The hyperfine ground state of a metal ion with 18 nuclei

A spin 1/2, S₁, has H = Σ A S₁·I (model values, MHz) with 1 × ⁵¹V (I = 7/2, A = 50), 1 × ³¹P (I = 1/2, A = 30), 4 × ³¹P (I = 1/2, A = 4), 2 × ¹⁴N (I = 1, A = 3), 4 × ¹⁴N (I = 1, A = 1) and 6 × ¹⁹F (I = 1/2, A = −2). Bound the lowest energy E₀.

Bounds are rounded outwards (lower ones down, upper ones up), term by term in the sums for δ. Errors come from the printed bounds.

E₀ is at least the sum of the minima of H's parts, and for spins a ≤ b a dot product lies between −a(b+1) and ab. Nucleus by nucleus, E₀ ≥ −50×(1/2)×(7/2 + 1) − 30×(1/2)×(1/2 + 1) − 4×4×(1/2)×(1/2 + 1) − 2×3×(1/2)×(1 + 1) − 4×1×(1/2)×(1 + 1) − 6×2×(1/2)×(1/2) = −160.

Call the groups' total spins S₂ to S₇. A star of bonds has no sign problem, so by Perron–Frobenius the ground state has each at its largest size, K = 7/2 for S₂, 1/2 for S₃, 4×1/2 = 2 for S₄, 2×1 = 2 for S₅, 4×1 = 4 for S₆ and 6×1/2 = 3 for S₇. Lieb–Mattis gives its total spin, S = |7/2 + 1/2 + 2 + 2 + 4 − 3 − 1/2| = 17/2. The collinear state gives E₀ ≤ −(1/2)×(50×7/2 + 30×1/2 + 4×2 + 3×2 + 1×4 + 2×3) = −107, and group by group E₀ ≥ −50×(1/2)×(7/2 + 1) − 30×(1/2)×(1/2 + 1) − 4×(1/2)×(2 + 1) − 3×(1/2)×(2 + 1) − 1×(1/2)×(4 + 1) − 2×(1/2)×3 = −151.

Slice the couplings into nested layers, each with one coupling to a sum of spins S(…):
  20 S₁·S₂ ≥ −20×(1/2)×(7/2 + 1) = −45
  26 S₁·S(2,3) ≥ −26×(1/2)×(4 + 1) = −65
  S₁·S(2,3,4) ≥ −1×(1/2)×(6 + 1) = −3.5
  2 S₁·S(2,3,4,5) ≥ −2×(1/2)×(8 + 1) = −9
  S₁·S(2…6) ≥ −1×(1/2)×(12 + 1) = −6.5
  −2 S₁·S₇ ≥ −2×(1/2)×3 = −3
So E₀ ≥ −132.

The negative couplings give at least −3, and the positive ones can be treated better. For spin 1/2 and A > 0 the ground state has every group up and the central spin down, mixed with single flip-flops. Its energy is −ΣAK/2 − δ, where the secular equation reads δ = Σ A²K/(2ΣAK + 2δ − A). Here 2ΣAK = 416 and A²K = 50²×7/2 = 8750, 30²×1/2 = 450, 4²×2 = 32, 3²×2 = 18, 1²×4 = 4. The right side falls with δ, so upper and lower bounds alternate, starting from half the largest A:
  δ ≤ 25 gives δ ≥ 8750/416 + 450/436 + 32/462 + 18/463 + 4/465 ≥ 21.03 + 1.03 + 0.06 + 0.03 + 0.008 = 22.158
  δ ≥ 22.158 gives δ ≤ 8750/410.316 + 450/430.316 + 32/456.316 + 18/457.316 + 4/459.316 ≤ 21.33 + 1.05 + 0.08 + 0.04 + 0.009 = 22.509
  δ ≤ 22.509 gives δ ≥ 8750/411.018 + 450/431.018 + 32/457.018 + 18/458.018 + 4/460.018 ≥ 21.288 + 1.044 + 0.07 + 0.039 + 0.008 = 22.449
  δ ≥ 22.449 gives δ ≤ 8750/410.898 + 450/430.898 + 32/456.898 + 18/457.898 + 4/459.898 ≤ 21.295 + 1.045 + 0.071 + 0.04 + 0.009 = 22.46
So E₀ ≥ −3 − (416/4 + 22.46) = −129.46.

From above, couple spins of sizes a and b to c (a ⊗ b → c), step by step. In a coupled state Sᵢ acts as gᵢS(X) (projection theorem), with g = 1 at first. Joining X to Y adds the energy G times the product S(X)·S(Y), where G = Σ A gᵢgⱼ over the bonds between them:
  Align S(2,3) to 4: g = 1/8 for spin 1/2 and 7/8 for spin 7/2.
  Align S(4,5,6) to 8: g = 1/4 for spin 2 and 1/2 for spin 4.
  S₁ with S(2,3), 1/2 ⊗ 4 → 7/2: product (15.75 − 0.75 − 20)/2 = −2.5, G = 50×(7/8) + 30×(1/8) = 47.5, energy −118.75; g scales by (0.75 − 2.5)/15.75 = −1/9 and 10/9.
  S(1,2,3) with S(4,5,6), 7/2 ⊗ 8 → 23/2: product (143.75 − 15.75 − 72)/2 = 28, G = 4×(−1/9)×(1/4) + 3×(−1/9)×(1/4) + 1×(−1/9)×(1/2) = −0.25, energy −7; g scales by (15.75 + 28)/143.75 = 7/23 and 16/23.
  S(1…6) with S₇, 23/2 ⊗ 3 → 17/2: product (80.75 − 143.75 − 12)/2 = −37.5, G = −2×(−7/207) = 14/207, energy −175/69.
So E₀ ≤ −118.75 − 7 − 175/69 < −128.28, with S = 17/2.

Diagonalizing 823 states certifies −129.17 ≤ E₀ ≤ −129.16 MHz. Measured from the upper end, and relative to the 22.16 that it gains below the collinear state, the errors are 139% for nuclei, 98.6% for groups, 13% for layers, 1.4% for δ and 4.0% for the coupled state. At total Sᶻ = 17/2, ⟨Sᶻ⟩ ≈ −0.383 for S₁, 3.217 for S₂, 0.469 for S₃, 1.934 for S₄, 1.944 for S₅, 3.959 for S₆ and −2.640 for S₇.